Weighted Anderson clusters for a spin-(½, 1, ½) Heisenberg strip with three sites, one square and one pendant spin per cell

Each cell n ∈ ℤ has spins aₙ, bₙ and cₙ of lengths ½, 1 and ½ (ħ = 1), and

H = Σₙ [−1.5 (aₙ·bₙ + bₙ·cₙ) + aₙ·bₙ₊₁ + bₙ·aₙ₊₁].

Bound the ground-state energy per cell, e, by sharing each coupling among its copies in a finite cluster, equally and then optimally.

Gaps and percentage ranges come from the printed, rounded bounds, and the ranges are rounded outwards (lower ends down, upper ends up).

If the translates of K add up to H, then e is at least K's lowest level. All bounds are verified and rounded outwards. On the consecutive sites a₁, b₁, c₁, a₂, b₂ (written a₁…b₂), equal shares give

K = −(3/4) (a₁·b₁ + a₂·b₂) + a₁·b₂ + b₁·a₂ − (3/2) b₁·c₁.

The sectors of K begin at −3.2181 for total spin ½ (6 multiplets), −2.869 for 3/2 (7), −1.855 for 5/2 (4) and −0.5 for 7/2 (1). So e ≥ −3.219.

On b₁…b₃, equal shares give

K = −(3/4) (a₂·b₂ + a₃·b₃ + b₁·c₁ + b₂·c₂) + a₂·b₃ + (1/2) (b₁·a₂ + b₂·a₃).

The lowest sectors of K begin at −2.642 for total spin 0 (13 multiplets), −2.9923 for 1 (30), −2.872 for 2 (29) and −2.599 for 3 (17). So e ≥ −2.993.

The lowest multiplet has ⟨b₁·a₂⟩ = −0.55 and ⟨b₂·a₃⟩ = −0.86; ⟨b₁·c₁⟩ = 0.493 and ⟨b₂·c₂⟩ = 0.488. To first order, moving part of a positive coupling to a copy with a higher mean, or of a negative coupling to a copy with a lower mean, raises the level, though the joint optimum need not follow this for every copy. Optimizing and rounding gives

K = −0.75 a₂·b₂ − 0.75 a₃·b₃ + a₂·b₃ + b₁·a₂ − 1.5 b₁·c₁.

The lowest sectors of K begin at −2.628 for total spin 0, −2.917 for 1, −2.917 for 2 and −2.736 for 3. So e ≥ −2.917. These shares leave c₂ out altogether. This cluster's −2.916 in the table below uses the shares before rounding.

Matrix-product states of bond dimension χ give e ≤ −2.627 (χ = 2), −2.744 (χ = 4), −2.770 (χ = 8), −2.777 (χ = 16) and −2.779 (χ = 32 to 48). For 10 of the 17 clusters tried, picked by their results, the table has the lower bound with equal shares, that level's total spin, and the bound with optimized shares. A gap is the distance to −2.779 as a fraction of |e| ≈ 2.779.

cluster | spins | states | equal shares | total spin | gap | optimized | gap | time
a₁…b₂ | 5 | 72 | −3.219 | ½ | 16% | −3.207 | 15% | 0.04 s
a₁…c₂ | 6 | 144 | −3.205 | 0 | 15% | −3.205 | 15% | 0.02 s
b₁…b₃ | 7 | 432 | −2.993 | 1 | 7.7% | −2.916 | 4.9% | 0.1 s
c₁…a₄ | 8 | 576 | −3.083 | degenerate | 11% | −3.080 | 11% | 0.07 s
a₁…b₃ | 8 | 864 | −2.929 | 3/2 | 5.4% | −2.876 | 3.5% | 0.1 s
b₁…c₃ | 8 | 864 | −2.960 | 3/2 | 6.5% | −2.891 | 4.0% | 0.09 s
a₁…c₃ | 9 | 1728 | −2.916 | 2 | 4.9% | −2.857 | 2.8% | 0.2 s
a₁…a₄ | 10 | 3456 | −2.926 | 3/2 | 5.3% | −2.854 | 2.7% | 0.4 s
a₁…b₄ | 11 | 10368 | −2.900 | ½ | 4.4% | −2.851 | 2.6% | 1 s
b₁…c₄ | 11 | 10368 | −2.880 | ½ | 3.6% | −2.856 | 2.8% | 2 s

So −2.851 ≤ e ≤ −2.779. The lower bound comes from the row a₁…b₄, by a separate certificate that is not printed. Optimized, a₁…b₃ already beats the −2.880 of eleven spins with equal shares. The cluster c₁…a₄, which cuts a₁·b₂, b₁·a₂, b₁·c₁ on the left and a₄·b₄, a₃·b₄, a₄·b₅ on the right, leaves an optimized gap of 0.301, which is 3.1 times the 0.097 of a₁…b₃, which cuts a₀·b₁, b₀·a₁ on the left and a₃·b₄, b₃·a₄, b₃·c₃ on the right. On a₁…c₃ optimizing gains 0.059. With the rest kept equal, reweighting aₙ·bₙ and bₙ·cₙ alone recovers 7% of the unrounded gain; aₙ·bₙ₊₁ and bₙ·aₙ₊₁ alone, 53% (separate gains need not add up).

On a₁…b₄, the rounded shares below, listed from left to right, prove e ≥ −2.853. This cluster's −2.851 in the table above uses the shares before rounding. At the optimum, some state of the lowest level gives all copies of a term one mean. The means are uncertified.

term | copies' means at equal shares | new shares | common mean at the optimum | trial state
aₙ·bₙ | 0.47, 0.46, 0.46, 0.47 | 0.08, −1.21, −0.44, 0.07 | 0.472 | 0.473
aₙ·bₙ₊₁ | −0.82, −0.64, −0.78 | 0.15, 0.68, 0.17 | −0.709 | −0.669
bₙ·aₙ₊₁ | −0.74, −0.62, −0.82 | 0.61, 0.3, 0.09 | −0.701 | −0.669
bₙ·cₙ | 0.49, 0.49, 0.49 | −0.67, −0.12, −0.71 | 0.489 | 0.488

The classical energy is −2.5, so fluctuations deepen it by 11.1 to 14.1%. Linear spin-wave theory gives −2.7578, above [−2.851, −2.779].

With coupling J on aₙ·bₙ and bₙ·cₙ, the cluster b₁…b₃ has these rounded best shares. The upper bounds use χ ≤ 16.

J | equal-share bound | shares of aₙ·bₙ | bₙ·aₙ₊₁ | bₙ·cₙ | e ≥ | e ≤
−0.375 | −1.963 | −0.4, 0.025 | 0.95, 0.05 | −0.35, −0.025 | −1.840 | −1.740
−0.75 | −2.292 | −0.5, −0.25 | 1, 0 | −0.75, 0 | −2.196 | −2.071
−2.25 | −3.716 | −1.125, −1.125 | 1, 0 | −2.25, 0 | −3.651 | −3.504
−3 | −4.449 | −1.5, −1.5 | 1, 0 | −3, 0 | −4.390 | −4.241